A particle in a convex heptagon

The vertices are A(0, 0), B(4, 0), C(5, 1), D(5, 4), E(4, 5), F(2, 5) and G(0, 2). Bound the lowest eigenvalue λ of the continuum −∇² with hard walls.

Bounds are rounded outwards (lower ones down, upper ones up), and mean energies are rounded up. Gaps and errors come from the printed bounds.

Each side has a linear function d that vanishes on it, and a point's distance from it is d/|∇d|.

side | function | length | value at (3, 2) | length/distance
AB | d₁ = y | 4 | 2 | 2
BC | d₂ = y + 4 − x | √2 | 3 | 2/3
CD | d₃ = 5 − x | 3 | 2 | 3/2
DE | d₄ = 9 − x − y | √2 | 4 | 1/2
EF | d₅ = 5 − y | 2 | 3 | 2/3
FG | d₆ = 3x + 4 − 2y | √13 | 9 | 13/9
GA | d₇ = x | 2 | 3 | 2/3

The area is S = 21, the perimeter P = 17.434, and the last column adds up to Q = 7.4444. As 2d₁ + 3d₃ + d₆ = 19, the inradius is R ≤ 19/(2 + 3 + √13) ≤ 2.208. With j = 2.4048255… the first zero of J₀, the classical inequalities for convex regions give:

name | inequality | bound
Hersch | λ ≥ (π/2R)² | 0.5061
Makai | λ ≥ (πP/4S)² | 0.4251
Faber–Krahn | λ ≥ πj²/S | 0.8651
Pólya–Szegő | λ ≤ j²Q/2S | 1.026
Pólya | λ ≤ (πP/2S)² | 1.701

Next, |∇ψ|² = (∂yψ)² + (∂xψ)². The longest chords in these directions are 5×(0, 1) (between F and (2, 0)) and 5×(1, 0) (between G and (5, 2)). On a chord t×v, the squared derivative along v costs at least π²/t², so λ ≥ π²(1/25 + 1/25) ≥ 0.7895.

Barta's bound is the infimum of −∇²φ/φ for a positive φ. With φ = d₁^0.9 d₂^0.1 d₃^0.9 d₄^0.1 d₅^0.7 d₆^0.5 d₇^0.5 that ratio is

0.09/d₁² + 0.18/d₂² + 0.09/d₃² + 0.18/d₄² + 0.21/d₅² + 3.25/d₆² + 0.25/d₇² − 0.18/(d₁d₂) + 0.18/(d₁d₄) + 1.26/(d₁d₅) + 1.8/(d₁d₆) − 0.18/(d₂d₃) + 0.14/(d₂d₅) + 0.5/(d₂d₆) + 0.1/(d₂d₇) − 0.18/(d₃d₄) + 2.7/(d₃d₆) + 0.9/(d₃d₇) − 0.14/(d₄d₅) + 0.1/(d₄d₆) + 0.1/(d₄d₇) − 1.4/(d₅d₆) − 1.5/(d₆d₇).

Exact Bernstein coefficients on 9 triangles show it to be at least 0.641. At (2.8, 2.4), where d = (2.4, 3.6, 2.2, 3.8, 2.6, 7.6, 2.8), it is 0.6431. This bound is below Faber–Krahn's.

Crouzeix–Raviart elements prove λ₂ ≥ 2.06, so Temple's bound is mean − variance/(2.06 − mean). The trial states are d₁d₂d₃d₄d₅d₆d₇ times a polynomial. The mean energy and variance below belong to the polynomial that is best for Temple, and Rayleigh's upper bound has its own.

degree | terms | mean | variance | Temple | Rayleigh | gap/Rayleigh | time
0 | 1 | 1.049 | 0.487 | 0.567 | 1.049 | 46% | 7 ms
1 | 3 | 0.99593 | 0.41322 | 0.6075 | 0.9883 | 39% | 9 ms
2 | 6 | 0.9694 | 0.3291 | 0.6676 | 0.9502 | 30% | 10 ms
4 | 15 | 0.9642 | 0.2409 | 0.7443 | 0.9362 | 20% | 20 ms
6 | 28 | 0.95204 | 0.18045 | 0.7891 | 0.9324 | 15% | 30 ms
8 | 45 | 0.94391 | 0.1388 | 0.8195 | 0.93132 | 12% | 50 ms

Lehmann–Goerisch with 766 quintic finite-element functions gives 0.9305321 ≤ λ ≤ 0.9305338. Measured from the latter, Temple's error at degree 8 is about 140 times Rayleigh's. At G, with 146.3°, ψ grows as r^1.23, but these polynomials as r².